A lower bound worked in full for BeH₂⁻ with Be–H1 at 2 Å, (3e, 4o)

The model geometry is C2v, with these bond lengths in Å: each Be–H 1.41. Angle: H1–Be–H2 127°. From there Be–H1 is set to 2 Å, the pieces moving rigidly. H is the Coulomb Hamiltonian of 3 electrons in the 4 natural orbitals of a ²A′ CASSCF/6-31G solution, with 2 inner orbitals (2 a′) kept full.

Orbitals (Cs labels; main atomic weights):
1 (a′): σ(Be–H1); H1 1s 72%, Be 2s 16%
2 (a′): on Be; Be 2p 52%, Be 2s 37%
3 (a′): σ*(Be–H1); Be 2p 58%, H1 1s 22%
4 (a″): Be 2pπ

With E_pq = Σ_σ a†_pσ a_qσ, and leaving out the constant energy of the nuclei and inner orbitals, H = Σ h_pq E_pq + ½ Σ (pq|rs)(E_pq E_rs − δ_qr E_ps). The integrals below, rounded to whole millihartrees (mEh), define this finite model, whose lower bounds say nothing about the continuum. Those not related to them by permutation symmetry are zero.
h₁₁ = −831, h₂₂ = −478, h₃₃ = −413, h₄₄ = −441, h₁₂ = −9, h₁₃ = −73, h₂₃ = −69
(11|11) = 474, (22|22) = 360, (33|33) = 446, (44|44) = 338, (11|22) = 243, (11|33) = 437, (11|44) = 255, (22|33) = 267, (22|44) = 299, (33|44) = 284
(12|12) = 21, (13|13) = 117, (14|14) = 16, (23|23) = 24, (24|24) = 34, (34|34) = 22
(11|12) = 33, (11|13) = 98, (11|23) = 52, (12|13) = 33, (12|22) = −30, (12|23) = 1, (12|33) = 27, (12|44) = −18, (13|22) = −28, (13|23) = 26, (13|33) = 80, (13|44) = −41, (14|24) = −14, (14|34) = −17, (22|23) = −3, (23|33) = 38, (23|44) = 1, (24|34) = 11

Enclose its lowest doublet energy E by a trial state and a certificate short enough to check.

Energy bounds are rounded outwards (lower ones down, upper ones up), and floors on eigenvalues and the certificate's constant are rounded down. Gaps come from the printed energies.

The determinant Φ with occupations |2100⟩ has E₀ = 2h₁₁ + h₂₂ + (11|11) + 2(11|22) − (12|12) = −1201. These orthogonal functions have its spin:
E₃₁²Φ/2, with coupling to Φ (13|13) = 117, lies −2h₁₁ + 2h₃₃ − (11|11) + (33|33) − 2(11|22) + 2(22|33) + (12|12) − (23|23) = 853 above it
E₂₁E₃₁Φ, with coupling to Φ (12|13) = 33, lies −2h₁₁ + h₂₂ + h₃₃ − (11|11) + (22|22) − 2(11|22) + 2(22|33) + (12|12) − (23|23) = 702 above it
E₃₁E₃₂Φ, with coupling to Φ (13|23) = 26
E₄₁E₄₂Φ, with coupling to Φ (14|24) = −14
On Φ and these, H − E₀ has the lower triangle [0; 117, 853; 33, −34, 702; 26, −19, −1, 747; −14, 0, 0, 22, 320]. The coefficients 1, −0.14, −0.05, −0.04, 0.04 give E ≤ −1201 − 19.8422/1.0253 ≤ −1220.35. Full CI, which is numerically exact, gives E ≤ −1220.829, so the correlation energy E₀ − E is 19.829 mEh.

On 3 electrons, H is a sum over pairs of K = (h + h′)/2 + v, where h and h′ act on the pair's two electrons and v is their repulsion. A doublet has on average 1.5 singlet and 1.5 triplet pairs. Each costs at least K's lowest eigenvalue for its spin (the D condition). The normalized pair 11 has 2×(−831)/2 + 474 = −357.0, and 12 has (−831 − 478)/2 + 243 ± 21. Here are K's blocks, as rounded lower triangles, each with a floor on its eigenvalues that was proved by exact elimination.
Singlet 11, 12, 13, 22, 23, 33, 44: [−357.0; 40.3, −390.5; 87.0, 50.5, −68.0; 21.0, −48.8, 1.4, −118.0; 46.7, −63.5, 48.5, −53.0, −154.5; 117.0, 36.8, 61.5, 24.0, 4.9, 33.0; 16.0, −19.8, −24.0, 34.0, 15.6, 22.0, −103.0] ≥ −454.1
Singlet 14, 24, 34: [−365.0; −36.5, −126.5; −94.5, −22.5, −121.0] ≥ −403.7
Triplet 12, 13, 23: [−432.5; −15.5, −302.0; 65.5, −3.5, −202.5] ≥ −451.2
Triplet 14, 24, 34: [−397.0; −8.5, −194.5; −60.5, −44.5, −165.0] ≥ −413.6
So E ≥ −1.5×454.1 − 1.5×451.2 ≥ −1358.0, a gap of 692% of the correlation energy.

Holes give the Q condition. The full shell has the Fock elements F₁₁ = −831 + 474 + 2×243 − 21 + 2×437 − 117 + 2×255 − 16 = 1359, F₂₂ = −478 + 360 + 2×243 − 21 + 2×267 − 24 + 2×299 − 34 = 1421, F₃₃ = −413 + 446 + 2×437 − 117 + 2×267 − 24 + 2×284 − 22 = 1846, F₄₄ = −441 + 338 + 2×255 − 16 + 2×299 − 34 + 2×284 − 22 = 1501, F₁₃ = −17 and F₂₃ = 28, and the energy tr(h + F) = 3964. Its 5 holes have −F for h and the same repulsion, and form 4 singlet and 6 triplet pairs.
Singlet 11, 12, 13, 22, 23, 33, 44: [−205.5; 46.7, −431.0; 144.6, 78.0, −247.3; 21.0, −42.4, 1.4, −350.5; 46.7, −22.8, 53.0, −14.1, −525.8; 117.0, 36.8, 119.1, 24.0, 43.8, −477.0; 16.0, −19.8, −24.0, 34.0, 15.6, 22.0, −412.5] ≥ −569.6
Singlet 14, 24, 34: [−444.0; −32.0, −397.5; −53.8, 5.0, −530.8] ≥ −557.1
Triplet 12, 13, 23: [−473.0; 12.0, −481.3; 24.8, 1.0, −573.8] ≥ −579.7
Triplet 14, 24, 34: [−476.0; −4.0, −465.5; −19.8, −17.0, −574.8] ≥ −581.3
So E ≥ 3964 − 4×569.6 − 6×581.3 = −1802.2, a gap of 2932%.

Subtracting squares first does better. Let γ_pq = ⟨E_pq⟩ and Γ_pq,rs = Σ_στ ⟨a†_pσ a†_qτ a_sτ a_rσ⟩ = Γ_qp,sr = Γ_rs,pq in a real state, so that ⟨H⟩ = Σ h_pq γ_pq + ½ Σ (pr|qs) Γ_pq,rs. ‖B‖² is ⟨B†B⟩ summed over any spin components, P†_pq = a†_p↑a†_q↓ + a†_q↑a†_p↓ (one term if p = q), and σ_pq = a†_p σ a_q with Pauli's matrices.
s₁ = ‖P†₁₁ + 0.61P†₁₃ + 0.43P†₁₂ + 0.17P†₃₃‖² = 2.1429 − 1.557γ₁₁ − 0.1849γ₂₂ − 0.401γ₃₃ − 0.86γ₁₂ − 1.4274γ₁₃ − 0.5246γ₂₃ + 0.5Γ₁₁,₁₁ + 0.1849Γ₁₂,₁₂ + 0.1849Γ₁₂,₂₁ + 0.3721Γ₁₃,₁₃ + 0.3721Γ₁₃,₃₁ + 0.01445Γ₃₃,₃₃ + 0.86Γ₁₁,₁₂ + 1.22Γ₁₁,₁₃ + 0.17Γ₁₁,₃₃ + 0.5246Γ₁₂,₁₃ + 0.5246Γ₁₂,₃₁ + 0.1462Γ₁₂,₃₃ + 0.2074Γ₁₃,₃₃
s₂ = ‖P†₁₁ + 0.35P†₂₂ + 0.13P†₃₃ + 0.07P†₂₃‖² = 1.1492 − γ₁₁ − 0.1274γ₂₂ − 0.0218γ₃₃ − 0.0672γ₂₃ + 0.5Γ₁₁,₁₁ + 0.06125Γ₂₂,₂₂ + 0.0049Γ₂₃,₂₃ + 0.0049Γ₂₃,₃₂ + 0.00845Γ₃₃,₃₃ + 0.35Γ₁₁,₂₂ + 0.14Γ₁₁,₂₃ + 0.13Γ₁₁,₃₃ + 0.049Γ₂₂,₂₃ + 0.0455Γ₂₂,₃₃ + 0.0182Γ₂₃,₃₃
s₃ = ‖σ₁₃ − 0.63σ₁₁ − 0.13σ₃₁ − 0.08σ₂₁‖² = 1.2606γ₁₁ + 3γ₃₃ − 3.78γ₁₃ − 1.1907Γ₁₁,₁₁ − 0.0128Γ₁₂,₁₂ − 0.0064Γ₁₂,₂₁ − 2.0338Γ₁₃,₁₃ − 1.0169Γ₁₃,₃₁ − 0.3024Γ₁₁,₁₂ + 3.2886Γ₁₁,₁₃ + 0.48Γ₁₁,₂₃ + 0.78Γ₁₁,₃₃ − 0.0416Γ₁₂,₁₃ − 0.0208Γ₁₂,₃₁
s₄ = ‖P†₁₁ + 0.17P†₁₂ + 0.15P†₃₃ + 0.07P†₂₃‖² = 1.0901 − 1.0289γ₁₁ − 0.0338γ₂₂ − 0.0274γ₃₃ − 0.34γ₁₂ − 0.0238γ₁₃ − 0.021γ₂₃ + 0.5Γ₁₁,₁₁ + 0.0289Γ₁₂,₁₂ + 0.0289Γ₁₂,₂₁ + 0.0049Γ₂₃,₂₃ + 0.0049Γ₂₃,₃₂ + 0.01125Γ₃₃,₃₃ + 0.34Γ₁₁,₁₂ + 0.14Γ₁₁,₂₃ + 0.15Γ₁₁,₃₃ + 0.0238Γ₁₂,₂₃ + 0.0238Γ₁₂,₃₂ + 0.051Γ₁₂,₃₃ + 0.021Γ₂₃,₃₃
s₅ = ‖E₁₃ + 0.13E₃₁ + 0.08E₃₂ + 0.07E₂₁‖² = 0.0218γ₁₁ + 0.0064γ₂₂ + γ₃₃ + 0.0208γ₁₂ + 0.0049Γ₁₂,₂₁ + 1.0169Γ₁₃,₃₁ + 0.0064Γ₂₃,₃₂ + 0.14Γ₁₁,₂₃ + 0.26Γ₁₁,₃₃ + 0.0182Γ₁₂,₃₁ + 0.16Γ₁₂,₃₃ + 0.0112Γ₁₃,₂₂ + 0.0208Γ₁₃,₃₂

In ⟨H⟩ − 93.6s₁ − 49s₂ − 33.2s₃ − 151.6s₄ − 83.2s₅, these coefficients change:
constant: −2.1429×93.6 − 1.1492×49 − 1.0901×151.6 ≥ −422.15
γ₁₁: −831 + 1.557×93.6 + 49 − 1.2606×33.2 + 1.0289×151.6 − 0.0218×83.2 ≈ −523.95
γ₂₂: −478 + 0.1849×93.6 + 0.1274×49 + 0.0338×151.6 − 0.0064×83.2 ≈ −449.86
γ₃₃: −413 + 0.401×93.6 + 0.0218×49 − 3×33.2 + 0.0274×151.6 − 83.2 ≈ −553.04
γ₁₂: −18 + 0.86×93.6 + 0.34×151.6 − 0.0208×83.2 ≈ 112.31
γ₁₃: −146 + 1.4274×93.6 + 3.78×33.2 + 0.0238×151.6 ≈ 116.71
γ₂₃: −138 + 0.5246×93.6 + 0.0672×49 + 0.021×151.6 ≈ −82.42
Γ₁₁,₁₁: 237 − 0.5×93.6 − 0.5×49 + 1.1907×33.2 − 0.5×151.6 ≈ 129.43
Γ₁₂,₁₂: 243 − 0.1849×93.6 + 0.0128×33.2 − 0.0289×151.6 ≈ 221.74
Γ₁₂,₂₁: 21 − 0.1849×93.6 + 0.0064×33.2 − 0.0289×151.6 − 0.0049×83.2 ≈ −0.88
Γ₁₃,₁₃: 437 − 0.3721×93.6 + 2.0338×33.2 ≈ 469.69
Γ₁₃,₃₁: 117 − 0.3721×93.6 + 1.0169×33.2 − 1.0169×83.2 ≈ 31.33
Γ₂₂,₂₂: 180 − 0.06125×49 ≈ 177
Γ₂₃,₂₃: 267 − 0.0049×49 − 0.0049×151.6 ≈ 266.02
Γ₂₃,₃₂: 24 − 0.0049×49 − 0.0049×151.6 − 0.0064×83.2 ≈ 22.48
Γ₃₃,₃₃: 223 − 0.01445×93.6 − 0.00845×49 − 0.01125×151.6 ≈ 219.53
Γ₁₁,₁₂: 66 − 0.86×93.6 + 0.3024×33.2 − 0.34×151.6 ≈ −56
Γ₁₁,₁₃: 196 − 1.22×93.6 − 3.2886×33.2 ≈ −27.37
Γ₁₁,₂₂: 21 − 0.35×49 = 3.85
Γ₁₁,₂₃: 66 − 0.14×49 − 0.48×33.2 − 0.14×151.6 − 0.14×83.2 ≈ 10.33
Γ₁₁,₃₃: 117 − 0.17×93.6 − 0.13×49 − 0.78×33.2 − 0.15×151.6 − 0.26×83.2 = 24.45
Γ₁₂,₁₃: 104 − 0.5246×93.6 + 0.0416×33.2 ≈ 56.28
Γ₁₂,₂₃: 2 − 0.0238×151.6 ≈ −1.61
Γ₁₂,₃₁: 66 − 0.5246×93.6 + 0.0208×33.2 − 0.0182×83.2 ≈ 16.07
Γ₁₂,₃₂: −56 − 0.0238×151.6 ≈ −59.61
Γ₁₂,₃₃: 52 − 0.1462×93.6 − 0.051×151.6 − 0.16×83.2 ≈ 17.27
Γ₁₃,₂₂: 2 − 0.0112×83.2 ≈ 1.07
Γ₁₃,₃₂: 52 − 0.0208×83.2 ≈ 50.27
Γ₁₃,₃₃: 160 − 0.2074×93.6 ≈ 140.59
Γ₂₂,₂₃: −6 − 0.049×49 ≈ −8.4
Γ₂₂,₃₃: 24 − 0.0455×49 ≈ 21.77
Γ₂₃,₃₃: 76 − 0.0182×49 − 0.021×151.6 ≈ 71.92
Sharing each, unrounded, among its equal moments gives new integrals, and a new K.
Singlet 11, 12, 13, 22, 23, 33, 44: [−265.09; 0.11, −266.05; 21.91, 15.57, −37.48; 3.85, −2.72, 0.76, −95.86; 7.31, −1.43, 80.21, −35.08, −212.95; 24.45, 12.21, 140.67, 21.77, 21.72, −113.99; 16.00, −19.80, −24.04, 34.00, 15.56, 22.00, −103.00] ≥ −270.08
Singlet 14, 24, 34: [−211.47; −3.92, −112.43; −28.82, −8.61, −191.02] ≥ −232.39
Triplet 12, 13, 23: [−264.28; −0.50, −100.13; −0.18, 29.94, −257.92] ≥ −264.30
Triplet 14, 24, 34: [−243.47; 24.08, −180.43; 5.18, −30.61, −235.02] ≥ −262.75
So E ≥ −422.15 − 1.5×270.08 − 1.5×264.30 = −1223.72, a gap of 15%, and with the short trial state −1223.72 ≤ E ≤ −1220.35.

What each square buys, with the weights optimized afresh each time:
square | E ≥ with those up to it | E ≥ with all but it
s₁ | −1256.4 | −1259.9
s₂ | −1240.6 | −1226.8
s₃ | −1233.1 | −1236.8
s₄ | −1226.0 | −1230.7
s₅ | −1223.7 | −1226.0

A semidefinite program over all squares of aa, a†a† and a†a (DQG) certifies −1221.575 (a gap of 3.8%, in 0.02 s). Adding T1 and T2′, the sums of two squares of cubic operators whose three-electron terms cancel, gives −1220.830 (exact but for rounding).